Moment hierarchy for the mixed-spin (1/2, 5/2) Heisenberg model on the bilayer martini lattice, J = (1, 1, 1, 1)

Spins 1/2 (A sites) and 5/2 (B sites) sit on the infinite bilayer martini lattice. Its 2D cell has eight sites (A1 to A6, B1, B2), and B1(0,−1) is B1 shifted by (0,−1) cells. Each cell's 16 bonds form four symmetry classes:
class 1, J₁ = 1: A1–A2, A1–A4, A2–A4, A3–A5, A3–A6, A5–A6 (in a layer, making triangles)
class 2, J₂ = 1: A1–B1(0,−1), A2–B1(−1,0), A3–B2(−1,0), A4–B1, A5–B2, A6–B2(0,−1) (in a layer, making three-arm stars)
class 3, J₃ = 1: A1–A6, A2–A3, A4–A5 (rungs, making dimers)
class 4, J₄ = 1: B1–B2 (rungs, making dimers)
H = Σ J Sᵢ·Sⱼ counts each bond once, with ħ = 1. Bound the ground-state energy per site, e.

Bounds and proved ranges are rounded outwards (lower ends down, upper ends up). Gaps and percentages come from the printed numbers.

Let c₁, c₂, c₃, c₄ be the means of ⟨S·S⟩ over each class. Then e = 0.75 c₁ + 0.75 c₂ + 0.375 c₃ + 0.125 c₄. Adding angular momenta shows 2c₁ + c₂ + c₃ ≥ −5/2 on a four-arm star (A1, A2, A4, A6, B1(0,−1)) and 3c₂ + c₄ ≥ −25/2 on a four-arm star (B1, A4, A1(0,1), A2(1,0), B2). Multiplying by 0.375 and 0.125 and summing gives e ≥ −2.5000.

Any state bounds e from above. These repeat a unit along the given cell vectors, perhaps with commuting or disjoint gates on top, so that interval arithmetic can evaluate them on the infinite lattice.
optimized unit | repeated by | e ≤
24 unentangled spins | (1,1) (1,−2) | −1.9062
24 spins with 48 commuting gates exp(−iθSᶻSᶻ), one a bond, in local axes | (1,1) (1,−2) | −2.1715
three 8-site clusters | (1,1) (1,−2) | −2.2933
three 8-site clusters joined by six 3-site gates | (1,1) (1,−2) | −2.3066

The matrix ⟨P†Q⟩ over any list of operators is positive semidefinite in every state. A ground state averaged over symmetries keeps its energy, so entries can be equated under translations and 12 point operations, and many vanish or coincide by spin symmetries and time reversal. Optimizing over the remaining entries, or moments, is a semidefinite program, whose dual certificate is verified in interval arithmetic. Lists are centred on A1 and B1, with 1 included, and reach is the sum of an operator's sites' distances from the centre, in bonds. For example, with A1, A2, B1(0,−1) as sites 0 to 2, the matrix's real part, summed over components, includes
P \ Q | S₀ | S₁ | S₂ | iS₀×S₁ | iS₀×S₂
S₀ | 3/4 | c₁ | c₂ | −c₁ | −c₂
S₁ | c₁ | 3/4 | ⟨S₁·S₂⟩ | c₁ | 0
S₂ | c₂ | ⟨S₁·S₂⟩ | 35/4 | 0 | c₂
iS₀×S₁ | −c₁ | c₁ | 0 | 3/8 − (1/2)c₁ | (1/2)⟨S₁·S₂⟩
iS₀×S₂ | −c₂ | 0 | c₂ | (1/2)⟨S₁·S₂⟩ | 35/8 − (1/2)c₂

rung | operators added (how many at each centre) | moments | e ≥ | relative gap to −2.3066 | uncertified c₁, c₂, c₃, c₄ | seconds
1 | Sᵢ to reach 1 (5+5) | 8 | −3.5776 | 55% | −0.38, −2.56, −0.75, −8.75 | <0.1
2 | Sᵢ to reach 4 (44+44) | 73 | −3.5776 | 55% | −0.38, −2.56, −0.75, −8.75 | <0.1
3 | Sᵢ·Sⱼ on bonds to reach 6 (34+40) | 180 | −2.6564 | 15% | −0.21, −1.72, −0.33, −8.72 | <0.1
4 | Sᵢ×Sⱼ on bonds to reach 6 (34+40) | 376 | −2.3676 | 2.6% | −0.15, −1.56, −0.32, −7.71 | 0.2
5 | rank-2 SᵢSⱼ on bonds to reach 6 (34+40) | 376 | −2.3676 | 2.6% | −0.15, −1.56, −0.32, −7.71 | 0.2
6 | products of spins two steps apart to reach 3 (48+45) | 831 | −2.3587 | 2.3% | −0.15, −1.55, −0.32, −7.69 | 0.5
7 | three-spin products to reach 3 (64+72) | 1375 | −2.3523 | 2.0% | −0.14, −1.56, −0.33, −7.67 | 2
8 | Sᵢ to reach 6 (96+98); Sᵢ×Sⱼ on bonds to reach 10 (113+118); products of spins two steps apart to reach 5 (123+162); three-spin products to reach 4 (92+84) | 4382 | −2.3448 | 1.7% | −0.13, −1.56, −0.33, −7.66 | 35
Rank 2 is the symmetric traceless part of the tensor product, and pairs two steps apart get all three products. Three-spin products live on connected triples, as Sᵢ(Sⱼ·Sₖ) and Sᵢ·(Sⱼ×Sₖ). The levels of a two-arm star require c₂ + c₃ ≥ −2, but rungs 1, 2 and 3 have −3.31, −3.31 and −2.05. Rung 4 has −1.88.

Starting from rung 7's −2.3523, each group of operators is either dropped or extended by one shell, and the extensions' gains were used to choose rung 8:
operators | e ≥ if dropped | next reach (how many) | moments | e ≥ if extended
Sᵢ | −2.3668 | 5 (67+71) | 1715 | −2.3501
Sᵢ·Sⱼ on bonds | −2.3529 | 7 (62+64) | 1564 | −2.3522
Sᵢ×Sⱼ on bonds | −2.3672 | 7 (62+64) | 1751 | −2.3492
rank-2 SᵢSⱼ on bonds | −2.3523 | 7 (62+64) | 1940 | −2.3523
products of spins two steps apart | −2.3561 | 4 (117+126) | 1987 | −2.3510
three-spin products | −2.3587 | 4 (92+84) | 1732 | −2.3516
Dropping Sᵢ×Sⱼ on bonds costs most, 0.0149 or 33% of that rung's gap. Of the extensions that were run, that of Sᵢ×Sⱼ on bonds gains most, 0.0031 or 6.8% of that rung's gap. Adding Sᵢ·Sⱼ on bonds gained 0.9212 at first, but only 0.0006 of that is lost by dropping them now.

Rung 8 raises the −2.5000 worked out above to −2.3448, with a separate certificate that isn't printed. So −2.3448 ≤ e ≤ −2.3066, which is 0.4004 to 0.4386 below the unentangled state's −1.9062. Diagonalizing 8 sites with periods (1,0) (0,1) gives an uncertified −2.1104, which the upper bound rules out for the infinite lattice. Minimizing and maximizing a mean under rung 7 and e ≤ −2.3066 bounds it too.
symmetry-averaged mean | rung 8, uncertified | best trial state | proved range
c₁ | −0.129 | −0.090 | −0.203 to −0.027
c₂ | −1.557 | −1.556 | −1.690 to −1.352
c₃ | −0.329 | −0.327 | not run
c₄ | −7.657 | −7.601 | −8.132 to −6.960
S·S on A1–B2(0,−1) (2 steps) | 1.205 | not run | ≥ 1.064
S·S on A1–A3 (2 steps) | 0.094 | not run | 0.006 to 0.138
S·S on A1–A5(0,−1) (3 steps) | −0.238 | not run | −0.329 to −0.124
S·S on A1–B2 (3 steps) | −0.385 | not run | not run
S·S on A1–A3(1,0) (4 steps) | 0.075 | not run | not run

At other values of J₂, rung 7 and a state with commuting gates, its repeating unit and angles chosen afresh for each row, give these bounds, beside the rung's uncertified means:
J₂ | e ≥ | e ≤ | relative gap | c₁ | c₂ | c₃ | c₄ | S·S on A1–B2(0,−1)
0.25 | −1.5740 | −1.4322 | 9.9% | −0.19 | −0.99 | −0.50 | −8.44 | 0.89
0.5 | −1.7995 | −1.6583 | 8.5% | −0.17 | −1.35 | −0.41 | −8.10 | 1.14
0.75 | −2.0664 | −1.9079 | 8.3% | −0.15 | −1.48 | −0.36 | −7.86 | 1.20
1.25 | −2.6491 | −2.4440 | 8.4% | −0.12 | −1.60 | −0.30 | −7.51 | 1.20
1.5 | −2.9532 | −2.7225 | 8.5% | −0.11 | −1.64 | −0.29 | −7.38 | 1.19
2 | −3.5749 | −3.2911 | 8.6% | −0.09 | −1.68 | −0.26 | −7.17 | 1.16